Raising a lower bound with T1 and T2 operators, a few at a time: 6 electrons in 5 orbitals of ethynol with its C2–O bond stretched to 1.55 Å

Ethynol (C₂H₂O, SMILES C#CO, with its heavy atoms numbered from the left), with its C2–O bond stretched from 1.30 to 1.55 Å. Bond lengths in Å: C1–C2 1.20; C1–H4 1.05. We keep 6 electrons in 5 atom-centred combinations of RHF/6-31G orbitals, and freeze the other 16. They are 1 = sp(O), 2 = sp(C1→H4), 3 = s(H4), 4 = p(C1), 5 = p(C2).

Let a_p and b_p remove an up and a down electron from orbital p, and E_pq = a_p†a_q + b_p†b_q. Then H = Σ h_pq E_pq + ½ Σ (pq|rs) (E_pq E_rs − δ_qr E_ps) is defined by these rounded integrals, with h_pq = h_qp and (pq|rs) = (qp|rs) = (rs|pq). Any others are set to zero. That can drop small repulsion integrals, apart from their mean field, which we add to h. With that and the rounding, this H is only a model of the active space. Energies are in millihartree.
h11 = −2491, h22 = −2288, h33 = −1698, h44 = −2070, h55 = −1865, h13 = 3, h14 = −14, h15 = 57, h23 = −457, h24 = 2, h25 = 4, h34 = 5, h35 = −2, h45 = −144
(11|11) = 911, (11|22) = 164, (11|33) = 130, (11|44) = 178, (11|55) = 294, (22|22) = 839, (22|33) = 520, (22|44) = 636, (22|55) = 315, (33|33) = 847, (33|44) = 391, (33|55) = 214, (44|44) = 629, (44|55) = 353, (55|55) = 646
(15|15) = 2, (23|23) = 13, (24|24) = 86, (25|25) = 3, (34|34) = 4, (45|45) = 6
(11|12) = −2, (11|14) = −7, (11|15) = 10, (11|24) = −2, (11|45) = −7, (22|14) = −3, (22|15) = 4, (22|23) = −5, (22|45) = −21, (33|13) = −2, (33|15) = 2, (33|23) = 12, (33|24) = −2, (33|45) = −10, (44|14) = −3, (44|15) = 4, (44|23) = −13, (44|45) = −9, (55|15) = 5, (55|23) = −5, (55|45) = −9
(24|25) = −11, (24|34) = 2

E₀ is the lowest energy of this finite-basis H for N↑ = 3 up and N↓ = 3 down electrons. Write u_p = a_p†a_p and d_p = b_p†b_p for the occupations. ⟨H⟩ is linear in the moments, the expectation values of normal-ordered products, which make up the reduced density matrices (RDMs). As H is real, we can take the state to be real, so that a product and its adjoint have the same moment. We also average every state over exchanging up and down, so that ⟨d1⟩ = ⟨u1⟩ and so on. Minimizing ⟨H⟩ over all values of the moments that meet a chosen set of necessary conditions is a semidefinite program, and gives a lower bound (the variational 2-RDM method, or bootstrap).

The N-representability conditions that we impose are:
- Sum rules: ⟨(N↑ − 3)X⟩ = ⟨(N↓ − 3)X⟩ = 0, where X is 1, a_p†a_q or b_p†b_q.
- The square O†O has ⟨O†O⟩ ≥ 0 for every real combination O of the operators in a chosen basis, so that their moment matrix ⟨A†B⟩ is positive semidefinite. It has a block for each way of changing N↑ and N↓, up to exchanging them: a†a (with b†b and 1), a†b, aa, ba, a†a†, a†b†, a and a†. Complete blocks give the P (pair), Q (hole pair) and G (particle–hole) conditions.

For a cubic operator O, the three-body terms cancel in the anticommutator {O†, O} = O†O + OO†, which we take as its square. So ⟨{O†, O}⟩ ≥ 0 is one more condition on the same moments (Erdahl). Cubic operators in the basis get blocks of their own, with entries ⟨{A†, B}⟩. The blocks are a†aa (with b†ba) and b†aa, which if complete give the T2 condition, and aaa and baa, which give T1.

This H is small enough to diagonalize, so we do that first. To make a trial state, we take the main kets of the exact lowest state, and optimize and round their amplitudes. This trial state, which we don't normalize, gives an upper bound. In its kets, pq creates the singlet pair a_p†b_q† + a_q†b_p†, and pp creates a_p†b_p†.
ψ = 500|11 22 45⟩ + 488|11 23 45⟩ + 376|11 22 55⟩ + 331|11 23 44⟩ + 330|11 22 44⟩ + 330|11 23 55⟩ + 316|11 33 45⟩ + 237|11 33 44⟩ + 206|11 33 55⟩ + 56|14 22 55⟩ + 55|14 23 55⟩ − 44|15 23 44⟩ − 43|15 22 44⟩ + 37|14 33 55⟩ + 32|11 24 35⟩ − 32|15 33 44⟩ − 26|11 44 55⟩ − 7|11 22 33⟩ + 4|13 24 55⟩ + 3|22 44 55⟩ + 3|23 44 55⟩ + 2|11 25 33⟩ − |13 22 45⟩
Its energy is U ≈ −9165.760, and its correlation energy, counted from the determinant of its most occupied natural orbitals, is 41. The orbitals hold 1.99, 1.19, 0.81, 1.00 and 1.02 electrons, each rounded separately. By the gap we mean U minus the lower bound, and by a gain or loss a rise or fall of the lower bound. We also use E₀ to judge our progress and decide when to stop.

We start with every linear and quadratic operator in the basis. The bound is then −9167.595.

At each step we look for single operators or small groups that would rule out the current minimizer, and shortlist them, mainly by cheap estimates that use ψ. We try each candidate by solving again, and keep the one that raises the bound most per operator. Those that we show or work through are picked afterwards: the winner, and a sample that favours large gains and violations. Choices are made before rounding, and ties or very near ties are broken arbitrarily. Gains, losses and computed bounds follow from the rounded gaps, so a very small gain or loss shows as zero. Moments, matrix entries, weights and other diagnostics are each rounded from unrounded values, so they can disagree in the last digits, or show as zero when small. Numbers are computed in floating point unless they are called proved. Proved bounds are rounded outwards, and the windows between them come from the printed numbers, as do percentages. By the minimizer we mean the optimal moments, taken near their analytic centre if they aren't unique.

In tables, O combines the new operators, and perhaps some already in the basis, so that its square has a negative average at the minimizer.

Steps 1 and 2, showing only what we keep:
step | gap | add | O | ⟨{O†, O}⟩ | in ψ | gain
1 | 1.835 | b4a3a2, b3a4a2, b2a5a2, b2a4a3 | b4a3a2 − 0.6 b2a4a3 + 0.4 b3a4a2 + 0.1 b2a5a2 | −0.0021 | 0.00091 | 0.698
2 | 1.137 | b3a5a2, b3a5a3 | b2a5a2 − 0.85 b3a5a3 − 0.37 b3a5a2 − 0.2 b2a4a3 | −0.00069 | 0.00024 | 0.454

The dual solution is a certificate: it writes ⟨H⟩ as the bound plus nonnegative terms, such as weighted squares. A term's slack is its value in ψ, so the slacks add up to the gap and show where the bound, or ψ, falls short. In a tight certificate, an operator's square can therefore have a large weight only if the operator nearly annihilates ψ. A certificate's split into squares isn't unique, so squares that we quote in different places can come from different splits. If a square averages to −v at the minimizer, forcing it up to zero should raise the bound by about kv²/2, where k is its stiffness. A new operator often gains more than that, since it allows other squares too. One extra solve gives the stiffness of every square: 1/k = gᵀ(∇²Φ)⁻¹g, where g is the gradient of that average with respect to the independent moments, and Φ = −μ Σ log det is the interior-point solver's barrier, summed over the blocks and scalar inequalities, at the central path's point with μ = gap/200.

Step 3. The gap is 0.683. We try 30 candidates, and show 9.
Terms with most slack, taking at most one from each block: the square of u3 + d3 + 0.52 u2 − 0.78 + … with weight 139 has 0.22; the square of a2†b2† + 0.68 a2†b3† + 0.68 a3†b2† + 0.65 a3†b3† + … with weight 319 has 0.09.
add | lowest eigenvector of the enlarged matrix | eigenvalue −v | eigenvector's square in ψ | k | kv²/2 | gain
b2†a5a2, b2†a5a3, b4†a3a2 | b4†a3a2 + 0.03 b2†a5a2 − 0.03 b2†a5a3 | −0.00051 | 0.00018 | 1800000 | 0.23 | 0.222
b2a2a1 | 0.6 b4a3a2 + 0.5 b2a5a2 − 0.4 b2a4a3 − 0.018 b2a2a1 + … | −0.000093 | 0.000020 | 18000000 | 0.078 | 0.077
b3a2a1 | 0.6 b4a3a2 + 0.5 b2a5a2 − 0.4 b2a4a3 − 0.019 b3a2a1 + … | −0.000087 | 0.000019 | 20000000 | 0.076 | 0.072
b3a3a1 | 0.6 b4a3a2 + 0.5 b2a5a2 − 0.4 b2a4a3 − 0.03 b3a3a1 + … | −0.000084 | 0.000019 | 20000000 | 0.071 | 0.071
b4a4a1, b4a5a4 | 0.9 b4a5a4 − 0.4 b4a3a2 + 0.3 b2a4a3 − 0.2 b2a5a2 + … | −0.00086 | 0.00015 | 470000 | 0.17 | 0.245
b3a3a2 | 0.8 b3a3a2 − 0.5 b4a3a2 + 0.3 b2a4a3 − 0.2 b3a4a2 + … | −0.000082 | 0.00020 | 520000 | 0.002 | 0.006
b2a4a2 | 0.7 b2a5a2 − 0.6 b3a5a3 − 0.2 b3a5a2 − 0.06 b2a4a2 + … | −0.00010 | 0.00022 | 2200000 | 0.011 | 0.020
b2a5a3 | 0.6 b2a5a2 − 0.5 b2a5a3 − 0.5 b3a5a3 + 0.3 b3a5a2 + … | −0.00033 | 0.00015 | 480000 | 0.026 | 0.035
b4a5a4, b5a5a4 | 0.7 b4a5a4 − 0.6 b5a5a4 − 0.3 b4a3a2 + 0.2 b2a4a3 + … | −0.00086 | 0.00012 | 530000 | 0.20 | 0.271
We keep b4a5a4 and b5a5a4. The new certificate has b5a5a4 in the square of b4a5a4 − 0.81 b5a5a4 − 0.19 b4a3a2 + 0.07 b2a5a2 + …, with weight 404, and its cross terms with b5a5a4 supply all of the coefficient −44 of ⟨a2†b2†b5a4⟩ in ⟨H⟩.

Step 4. The gap is 0.412. We try 31 candidates, and show 7.
Terms with most slack: the square of u3 + d3 + 0.64 a2†a3 − 0.67 + … with weight 155 has 0.08; the square of b4a3a2 − 0.64 b2a4a3 + 0.62 b2a5a2 − 0.41 b3a5a3 + … with weight 457 has 0.08; the square of a2†a3† + 0.82 a4†a5† − 0.28 a1†a4† + 0.21 a1†a5† + … with weight 94 has 0.029.
The minimizer has ⟨a3†b5†b3a5⟩ = −0.0142 (−0.0121 in ψ; coefficient 0 in ⟨H⟩). For A = b5a3a2, B = b4a3a2, C = b3a5a2 and D = b3a4a3,
⟨{A†, A}⟩ = 1 − ⟨u2⟩ − ⟨u3⟩ − ⟨u5⟩ + ⟨u2u3⟩ + ⟨u2d5⟩ + ⟨u3d5⟩ = 0.00102
⟨{A†, B}⟩ = −⟨a4†a5⟩ + ⟨d2a4†a5⟩ + ⟨d3a4†a5⟩ = 0.00029, ⟨{B†, B}⟩ = 1 − ⟨u2⟩ − ⟨u3⟩ − ⟨u4⟩ + ⟨u2u3⟩ + ⟨u2d4⟩ + ⟨u3d4⟩ = 0.0010
⟨{A†, C}⟩ = ⟨a3†b5†b3a5⟩ = −0.01423, ⟨{B†, C}⟩ = ⟨a3†b4†b3a5⟩ = −0.0002, ⟨{C†, C}⟩ = 1 − ⟨u2⟩ − ⟨u3⟩ − ⟨u5⟩ + ⟨u2u5⟩ + ⟨u2d3⟩ + ⟨u3d5⟩ = 0.268
⟨{A†, D}⟩ = −⟨a2†b5†b3a4⟩ = −0.0092, ⟨{B†, D}⟩ = −⟨a2†b4†b3a4⟩ = −0.0029, ⟨{C†, D}⟩ = ⟨a2†a5†a4a3⟩ = 0.2316, ⟨{D†, D}⟩ = 1 − 2⟨u3⟩ − ⟨u4⟩ + ⟨u3u4⟩ + ⟨u3d3⟩ + ⟨u3d4⟩ = 0.232
So O = A − 0.5B + 0.17C − 0.14D has ⟨{O†, O}⟩ = −0.00039, against 0.00021 in ψ.
Adding b5a3a2 and b3a4a3 would give the enlarged matrix the lowest eigenvalue −0.00049, whose eigenvector's square has stiffness 380000, which suggests a gain of 0.046. They gain 0.155, and separately they gain 0.092 and 0.002.
Other candidates:
add | eigenvector | −v | in ψ | k | kv²/2 | gain
b4†a3a2, b5†a3a2 | 0.7 b5†a3a2 + 0.7 b4†a3a2 | −0.00023 | 0.00031 | 1200000 | 0.032 | 0.021
b4a4a1 | 0.7 b4a5a4 + 0.6 b5a5a4 − 0.2 b4a4a1 − 0.1 b2a5a2 + … | −0.00035 | 0.00021 | 1000000 | 0.061 | 0.078
b5a4a1 | 0.8 b5a5a4 + 0.6 b4a5a4 − 0.1 b5a4a1 + 0.1 b4a3a2 + … | −0.00036 | 0.00019 | 1100000 | 0.071 | 0.075
b5a3a2 | 0.7 b4a3a2 − 0.6 b5a3a2 − 0.3 b3a4a2 + 0.2 b2a5a2 + … | −0.00027 | 0.00013 | 850000 | 0.031 | 0.092
b2a4a2, b3a4a3 | 0.6 b4a3a2 + 0.6 b3a4a3 − 0.5 b2a4a2 + 0.2 b2a5a2 + … | −0.00055 | 0.000050 | 300000 | 0.045 | 0.125
b5a4a3 | 0.7 b4a3a2 − 0.5 b4a5a4 + 0.4 b5a5a4 + 0.008 b5a4a3 + … | −0.000021 | 0.000067 | 16000000 | 0.004 | 0.009
We keep b5a3a2, which takes three electrons from sp(C1→H4), s(H4) and p(C2). The new certificate has b5a3a2 in the square of b4a3a2 − 0.39 b5a3a2 − 0.15 b3a4a2 + 0.06 b3a5a3 + …, with weight 717.

Step 5. The gap is 0.320. We try 31 candidates, and show 8.
The minimizer has ⟨u4a1†a5⟩ = −0.0590 (−0.0584 in ψ; coefficient 16 in ⟨H⟩, counting every term with this moment). For A = b4a5a4, B = b4a4a1, C = b3a4a2 and D = b3a5a3,
⟨{A†, A}⟩ = 1 − 2⟨u4⟩ − ⟨u5⟩ + ⟨u4u5⟩ + ⟨u4d4⟩ + ⟨u4d5⟩ = 0.003064
⟨{A†, B}⟩ = ⟨a1†a5⟩ − ⟨u4a1†a5⟩ − ⟨d4a1†a5⟩ = 0.02158, ⟨{B†, B}⟩ = 1 − ⟨u1⟩ − 2⟨u4⟩ + ⟨u1u4⟩ + ⟨u1d4⟩ + ⟨u4d4⟩ = 0.1621
⟨{A†, C}⟩ = −⟨a2†b3†b4a5⟩ = −0.00713, ⟨{B†, C}⟩ = ⟨a1†b4†b3a2⟩ = 0.0010, ⟨{C†, C}⟩ = 1 − ⟨u2⟩ − ⟨u3⟩ − ⟨u4⟩ + ⟨u2u4⟩ + ⟨u2d3⟩ + ⟨u3d4⟩ = 0.291
⟨{A†, D}⟩ = ⟨a3†b3†b4a4⟩ = −0.00347, ⟨{B†, D}⟩ = 0, ⟨{C†, D}⟩ = ⟨a2†a4†a5a3⟩ = 0.220, ⟨{D†, D}⟩ = 1 − 2⟨u3⟩ − ⟨u5⟩ + ⟨u3u5⟩ + ⟨u3d3⟩ + ⟨u3d5⟩ = 0.208
So O = A − 0.13B + 0.06C − 0.05D has ⟨{O†, O}⟩ = −0.000084, against 0.000078 in ψ.
Adding b4a4a1 would give eigenvalue −0.00017 and stiffness 1800000, so we expect 0.026. It gains 0.041.
Other candidates:
add | eigenvector | −v | in ψ | k | kv²/2 | gain
b2†a4a2, b5†a3a2 | b5†a3a2 + 0.025 b2†a4a2 | −0.000013 | 0.00016 | 1400000 | <0.001 | 0.000
b3a2a1 | 0.7 b4a3a2 + 0.5 b2a5a2 − 0.4 b2a4a3 − 0.019 b3a2a1 + … | −0.000087 | 0.000019 | 12000000 | 0.045 | 0.058
b5a4a1 | 0.8 b5a5a4 + 0.4 b4a5a4 + 0.4 b5a3a2 − 0.1 b5a4a1 + … | −0.00018 | 0.000049 | 1500000 | 0.024 | 0.044
b1a5a1 | 0.8 b4a5a4 − 0.6 b5a5a4 − 0.007 b1a5a1 + … | −0.000026 | 0.000020 | 26000000 | 0.009 | 0.017
b2a4a2, b3a4a3 | 0.5 b3a4a3 + 0.5 b4a3a2 − 0.4 b2a4a2 − 0.3 b5a3a2 + … | −0.00029 | 0.000034 | 380000 | 0.016 | 0.104
b3a4a3 | 0.7 b5a3a2 − 0.5 b4a3a2 − 0.3 b3a5a3 − 0.1 b3a4a3 + … | −0.00018 | 0.000043 | 970000 | 0.016 | 0.063
b1a5a4 | 0.8 b4a5a4 − 0.6 b5a5a4 − 0.07 b1a5a4 − 0.05 b4a3a2 + … | −0.000035 | 0.000018 | 16000000 | 0.010 | 0.021
We keep b3a4a3, which takes three electrons from s(H4) and p(C1).

Step 6. The gap is 0.257. We try 30 candidates.
Terms with most slack: the square of u3 + d3 + 0.82 a2†a3 + 0.82 b2†b3 + … with weight 160 has 0.05; the square of b2a4a3 + 0.83 b4a5a4 − 0.73 b3a4a2 − 0.69 b5a5a4 + … with weight 252 has 0.029.
As a check, we then solve for each operator not yet in block baa, with these gains: b1a2a1 → 0.000; b2a2a1 → 0.030; b3a2a1 → 0.029; b4a2a1 → 0.001; b5a2a1 → 0.001; b1a3a1 → 0.000; b2a3a1 → 0.029; b3a3a1 → 0.029; b4a3a1 → 0.002; b5a3a1 → 0.001; b1a4a1 → 0.021; b2a4a1 → 0.003; b3a4a1 → 0.003; b4a4a1 → 0.018; b5a4a1 → 0.036; b1a5a1 → 0.020; b2a5a1 → 0.002; b3a5a1 → 0.002; b4a5a1 → 0.016; b5a5a1 → 0.030; b1a3a2 → 0.005; b2a3a2 → 0.022; b3a3a2 → 0.019; b1a4a2 → 0.000; b2a4a2 → 0.041; b4a4a2 → 0.009; b5a4a2 → 0.018; b1a5a2 → 0.001; b4a5a2 → 0.018; b5a5a2 → 0.009; b1a4a3 → 0.001; b4a4a3 → 0.023; b5a4a3 → 0.014; b1a5a3 → 0.001; b2a5a3 → 0.008; b4a5a3 → 0.014; b5a5a3 → 0.023; b1a5a4 → 0.025; b2a5a4 → 0.003; b3a5a4 → 0.002.
The best of these is also the best of our candidates. We keep b2a4a2, which takes three electrons from sp(C1→H4) and p(C1). The new certificate has b2a4a2 in the square of b3a4a3 + 0.95 b2a5a2 − 0.88 b2a4a2 − 0.73 b3a5a3 + …, with weight 154.

Step 7. The gap is 0.216. We try 29 candidates, and show 6.
add | eigenvector | −v | in ψ | k | kv²/2 | gain
b2a2a1 | 0.5 b3a4a3 + 0.5 b2a4a3 − 0.5 b4a3a2 + 0.023 b2a2a1 + … | −0.000077 | 0.000012 | 4800000 | 0.014 | 0.020
b3a2a1 | 0.5 b3a4a3 + 0.5 b2a4a3 − 0.5 b4a3a2 + 0.025 b3a2a1 + … | −0.000075 | 0.000013 | 5100000 | 0.014 | 0.019
b2a3a1 | 0.5 b3a4a3 − 0.5 b4a3a2 + 0.5 b2a4a3 + 0.025 b2a3a1 + … | −0.000077 | 0.000011 | 4900000 | 0.015 | 0.021
b3a3a2 | 0.5 b4a3a2 − 0.5 b3a3a2 − 0.4 b4a5a4 − 0.4 b2a4a3 + … | −0.000056 | 0.000087 | 650000 | 0.001 | 0.011
b1a4a3 | 0.7 b2a4a3 − 0.6 b3a4a2 + 0.3 b4a5a4 − 0.004 b1a4a3 + … | −0.0000034 | 0.000021 | 100000000 | 0.001 | 0.002
b1a5a4 | 0.8 b4a5a4 − 0.6 b5a5a4 + 0.07 b5a3a2 − 0.06 b1a5a4 + … | −0.000030 | 0.000016 | 17000000 | 0.008 | 0.017
We keep b2a3a1, which takes three electrons from sp(O), sp(C1→H4) and s(H4).

Step 8. The gap is 0.195. We try 29 candidates, and show 8.
add | eigenvector | −v | in ψ | k | kv²/2 | gain
b3a4a1 | 0.6 b2a4a3 + 0.4 b3a4a3 − 0.3 b3a4a2 + 0.006 b3a4a1 + … | −0.0000068 | 0.000014 | 110000000 | 0.003 | 0.003
b4a4a1 | b4a5a4 − 0.1 b4a4a1 + 0.1 b3a4a3 − 0.06 b2a5a2 + … | −0.000046 | 0.000017 | 6600000 | 0.007 | 0.019
b1a5a1 | 0.8 b4a5a4 − 0.6 b5a5a4 − 0.03 b3a5a3 − 0.006 b1a5a1 + … | −0.000020 | 0.000016 | 36000000 | 0.007 | 0.011
b2a3a2 | 0.7 b4a5a4 − 0.6 b5a5a4 − 0.3 b4a3a2 + 0.2 b2a3a2 + … | −0.000023 | 0.000036 | 5300000 | 0.001 | 0.009
b3a3a2 | 0.5 b3a3a2 − 0.4 b4a3a2 + 0.4 b2a4a3 + 0.4 b4a5a4 + … | −0.000061 | 0.000078 | 490000 | 0.001 | 0.009
b4a4a3 | 0.7 b4a5a4 − 0.5 b5a5a4 + 0.4 b5a3a2 + 0.018 b4a4a3 + … | −0.000048 | 0.000072 | 5800000 | 0.007 | 0.017
b5a5a3 | 0.7 b4a5a4 − 0.6 b5a5a4 + 0.3 b5a3a2 + 0.018 b5a5a3 + … | −0.000044 | 0.000067 | 6300000 | 0.006 | 0.016
b1a5a4 | 0.8 b4a5a4 − 0.6 b5a5a4 − 0.06 b1a5a4 − 0.05 b4a3a2 + … | −0.000026 | 0.000013 | 21000000 | 0.007 | 0.014
We keep b4a4a1, which takes three electrons from sp(O) and p(C1). To see why b4a5a4 and b4a4a1 go together, note that b4a5a4|15 23 44⟩ = −b4a4a1|11 23 44⟩. These kets have amplitudes −44 and 331 in ψ, so they cancel in b4a5a4 − 0.13 b4a4a1. Its square averages to 0.00032 in ψ, against 0.0031 for b4a5a4 alone. The new certificate has b4a4a1 in the square of b4a5a4 − 0.33 b5a5a4 + 0.11 b2a4a3 − 0.08 b4a4a1 + …, with weight 751.

Step 9. The gap is 0.176. We try 29 candidates, and show 6.
Slack in each block or other part of the certificate, leaving out any that rounds to zero: a†a 0.075, a†b 0.023, ba 0.014, a†a† 0.009, a†b† 0.030, baa 0.025.
For A = b3a3a2, B = b4a4a2, C = b4a5a3 and D = b2a5a2,
⟨{A†, A}⟩ = 1 − ⟨u2⟩ − 2⟨u3⟩ + ⟨u2u3⟩ + ⟨u2d3⟩ + ⟨u3d3⟩ = 0.000205
⟨{A†, B}⟩ = ⟨a3†b3†b4a4⟩ = −0.00338, ⟨{B†, B}⟩ = 1 − ⟨u2⟩ − 2⟨u4⟩ + ⟨u2u4⟩ + ⟨u2d4⟩ + ⟨u4d4⟩ = 0.1550
⟨{A†, C}⟩ = −⟨a2†b3†b4a5⟩ = −0.00700, ⟨{B†, C}⟩ = ⟨a2†a4†a5a3⟩ = 0.2202, ⟨{C†, C}⟩ = 1 − ⟨u3⟩ − ⟨u4⟩ − ⟨u5⟩ + ⟨u3u5⟩ + ⟨u3d4⟩ + ⟨u4d5⟩ = 0.3442
⟨{A†, D}⟩ = ⟨a2†b5†b3a3⟩ = −0.0018, ⟨{B†, D}⟩ = ⟨a2†b5†b4a4⟩ = 0.002, ⟨{C†, D}⟩ = ⟨a2†b2†b4a3⟩ = 0.002, ⟨{D†, D}⟩ = 1 − 2⟨u2⟩ − ⟨u5⟩ + ⟨u2u5⟩ + ⟨u2d2⟩ + ⟨u2d5⟩ = 0.23
So O = A − 0.08B + 0.07C + 0.01D has ⟨{O†, O}⟩ = −0.000035, against 0.00010 in ψ.
Adding b3a3a2, b4a4a2 and b4a5a3 would give eigenvalue −0.000094 and stiffness 250000, so we expect 0.001. They gain 0.024, and separately they gain 0.015, 0.017 and 0.021.
Other candidates:
add | eigenvector | −v | in ψ | k | kv²/2 | gain
b2a4a1 | 0.6 b2a4a3 + 0.4 b3a4a3 − 0.3 b2a4a2 + 0.005 b2a4a1 + … | −0.0000075 | 0.000015 | 65000000 | 0.002 | 0.004
b3a3a2 | 0.6 b4a5a4 + 0.4 b3a3a2 − 0.4 b4a3a2 + 0.4 b2a4a3 + … | −0.000057 | 0.000061 | 680000 | 0.001 | 0.015
b4a4a3 | 0.8 b4a5a4 − 0.4 b5a5a4 + 0.3 b5a3a2 + 0.019 b4a4a3 + … | −0.000054 | 0.000066 | 5800000 | 0.008 | 0.022
b4a5a3 | 0.8 b4a5a4 − 0.4 b4a3a2 + 0.3 b2a4a3 − 0.013 b4a5a3 + … | −0.000049 | 0.000057 | 6700000 | 0.008 | 0.021
b5a5a3 | 0.8 b4a5a4 − 0.4 b5a5a4 + 0.3 b5a3a2 + 0.019 b5a5a3 + … | −0.000049 | 0.000061 | 6500000 | 0.008 | 0.021
We keep b4a4a3, which takes three electrons from s(H4) and p(C1).

Step 10. The gap is 0.154. We try 30 candidates, and show 8.
Terms with most slack: the square of u4 + d4 − 0.76 u5 − 0.76 d5 + … with weight 76 has 0.030; the square of b4a5a4 + 0.4 b3a4a3 + 0.39 b5a3a2 − 0.36 b2a4a2 + … with weight 588 has 0.017.
add | eigenvector | −v | in ψ | k | kv²/2 | gain
b4a2a1 | b4a3a2 + 0.2 b2a5a2 + 0.1 b4a5a4 − 0.006 b4a2a1 + … | −0.0000075 | 0.0000093 | 65000000 | 0.002 | 0.004
b3a4a1 | 0.7 b2a4a3 − 0.4 b3a4a2 + 0.4 b3a4a3 + 0.006 b3a4a1 + … | −0.0000063 | 0.000012 | 120000000 | 0.002 | 0.003
b3a3a2 | 0.5 b4a3a2 − 0.5 b2a4a3 − 0.4 b3a3a2 − 0.4 b4a5a4 + … | −0.000035 | 0.000041 | 560000 | <0.001 | 0.003
b5a4a3 | 0.8 b4a5a4 − 0.4 b4a3a2 + 0.3 b2a4a3 − 0.008 b5a4a3 + … | −0.000017 | 0.000025 | 17000000 | 0.002 | 0.007
b4a4a2 | 0.8 b4a5a4 − 0.4 b4a3a2 + 0.3 b2a4a3 − 0.012 b4a4a2 + … | −0.000018 | 0.000027 | 15000000 | 0.002 | 0.007
b5a5a2 | 0.8 b4a5a4 − 0.3 b4a3a2 − 0.3 b5a5a4 − 0.01 b5a5a2 + … | −0.000015 | 0.000024 | 22000000 | 0.002 | 0.006
b2a5a3 | 0.5 b5a3a2 + 0.5 b3a5a2 − 0.4 b2a5a3 + 0.3 b4a5a4 + … | −0.000017 | 0.000027 | 2500000 | <0.001 | 0.004
b4a5a3 | 0.8 b4a5a4 − 0.3 b4a3a2 + 0.3 b2a4a3 − 0.008 b4a5a3 + … | −0.000018 | 0.000025 | 17000000 | 0.003 | 0.007
We keep b5a4a3, which takes three electrons from s(H4), p(C1) and p(C2).

Step 11. The gap is 0.147. We try 36 candidates, and show 9.
add | eigenvector | −v | in ψ | k | kv²/2 | gain
b4a2a1 | b4a3a2 + 0.2 b5a3a2 + 0.1 b2a5a2 − 0.006 b4a2a1 + … | −0.0000090 | 0.000011 | 38000000 | 0.002 | 0.004
b5a2a1, b3a3a2, b5a4a2, b5a5a2 | 0.9 b3a3a2 − 0.2 b5a5a2 − 0.2 b5a3a2 + 0.2 b2a4a3 + … | −0.00010 | 0.000015 | 430000 | 0.002 | 0.017
b2a5a1 | 0.7 b2a4a3 + 0.4 b3a4a3 − 0.4 b3a4a2 + 0.004 b2a5a1 + … | −0.0000052 | 0.000011 | 130000000 | 0.002 | 0.002
b1a3a2 | 0.4 b2a4a3 + 0.4 b5a3a2 − 0.4 b4a3a2 + 0.1 b1a3a2 + … | −0.0000078 | 0.0000090 | 18000000 | 0.001 | 0.003
b3a3a2, b4a4a2 | 0.7 b3a3a2 + 0.4 b2a4a3 − 0.4 b3a4a2 − 0.3 b4a3a2 + … | −0.000051 | 0.000045 | 280000 | <0.001 | 0.001
b3a3a2, b4a4a2, b4a5a2 | 0.7 b3a3a2 + 0.4 b2a4a3 − 0.4 b4a3a2 − 0.3 b3a4a2 + … | −0.000064 | 0.000038 | 240000 | <0.001 | 0.001
b3a3a2, b4a4a2, b4a5a2, b5a5a2 | 0.9 b3a3a2 + 0.2 b2a4a3 − 0.2 b3a4a2 − 0.2 b5a3a2 + … | −0.000091 | 0.000015 | 370000 | 0.002 | 0.014
b1a4a2 | 0.6 b3a4a2 − 0.5 b2a4a3 + 0.5 b3a4a3 + 0.005 b1a4a2 + … | −0.0000069 | 0.000011 | 67000000 | 0.002 | 0.003
b1a5a3 | 0.6 b3a4a2 − 0.5 b2a4a3 + 0.4 b3a4a3 + 0.005 b1a5a3 + … | −0.0000047 | 0.0000093 | 94000000 | 0.001 | 0.002
We keep b5a2a1, b3a3a2, b5a4a2 and b5a5a2. The new certificate has b5a4a2 in the square of b3a3a2 − 0.22 b5a5a2 + 0.17 b5a4a3 + 0.07 b5a4a2 + …, with weight 287, and its cross terms with b5a4a2 supply −9.3 of the coefficient −40 of ⟨u2a4†a5⟩ in ⟨H⟩.

With 19 operators added, the bound is −9165.890 and the gap is 0.130. We stop here, because little is left to gain in this way.

To judge what completing one block would gain, we can add up kv²/2 over the negative eigenvectors that it would have at the last minimizer:
block | lowest eigenvalue | Σ kv²/2 | gain
a†aa | −0.00020 | 0.15 | 0.091
b†aa | −0.000087 | 0.025 | 0.058
aaa | 0 | 0 | 0.000
baa | −0.000085 | 0.020 | 0.056
Completing every cubic block would leave a gap of 0.039.

To see which of the first 10 choices still matter, we take each out of the final basis in turn:
operators | gain when added | loss if removed now
b4a3a2, b3a4a2, b2a5a2, b2a4a3 | 0.698 | 0.471
b3a5a2, b3a5a3 | 0.454 | 0.061
b4a5a4, b5a5a4 | 0.271 | 0.094
b5a3a2 | 0.092 | 0.003
b3a4a3 | 0.063 | 0.025
b2a4a2 | 0.041 | 0.022
b2a3a1 | 0.021 | 0.028
b4a4a1 | 0.019 | 0.010
b4a4a3 | 0.022 | 0.006
b5a4a3 | 0.007 | 0.013

The sum-of-squares certificate for the conditions that we chose, rounded to rational numbers and verified in exact arithmetic, proves E₀ ≥ −9165.890. These are some of its main squares:
weight | operator | slack
344 | a2†b2† + 0.68 a2†b3† + 0.68 a3†b2† + 0.65 a3†b3† + … | 0.010
312 | b3a3 − 0.67 b3a2 − 0.67 b2a3 + 0.64 b2a2 + … | 0.005
603 | b4a3a2 − 0.18 b2a4a3 + 0.11 b3a5a3 − 0.07 b4a5a4 + … | 0.004
439 | b3a4a3 − 0.84 b2a4a2 − 0.27 b3a5a2 − 0.24 b5a3a2 + … | 0.010
310 | b2a4a3 − 0.87 b3a4a2 − 0.16 b2a5a2 − 0.09 b5a3a2 + … | 0.002
288 | b3a3a2 − 0.23 b5a5a2 + 0.17 b5a4a3 + 0.07 b5a4a2 + … | 0.005
The operator a2†b2† + 0.8 a3†b2† puts an electron into the bonding combination of sp(C1→H4) and s(H4), φ2 + 0.8φ3 (where φ_p is orbital p), which already holds 0.99 up electrons. So its square averages to only 0.0055 in ψ, against 0.13 for a2†b2† alone.
The operator b3a3 − 0.8 b2a3 takes an electron from the antibonding combination of s(H4) and sp(C1→H4), φ3 − 0.8φ2, which holds only 0.008 down electrons. So its square averages to only 0.0051 in ψ, against 0.13 for b3a3 alone.
Note that b2a4a3|11 23 45⟩ = b3a4a2|11 23 45⟩ and b2a4a3|11 24 35⟩ = −b3a4a2|11 23 45⟩. In ψ, |11 23 45⟩ and |11 24 35⟩ have amplitudes 488 and 32, so they cancel in b2a4a3 − 0.93 b3a4a2. Its square averages to 0.0005 in ψ, against 0.27 for b2a4a3 alone.

With the trial state, we have proved −9165.890 ≤ E₀ ≤ −9165.760, a window of 0.130, or 0.32% of ψ's correlation energy. Our earlier diagonalization gave E₀ ≈ −9165.799, so the lower bound is off by 0.091 and the upper by 0.039.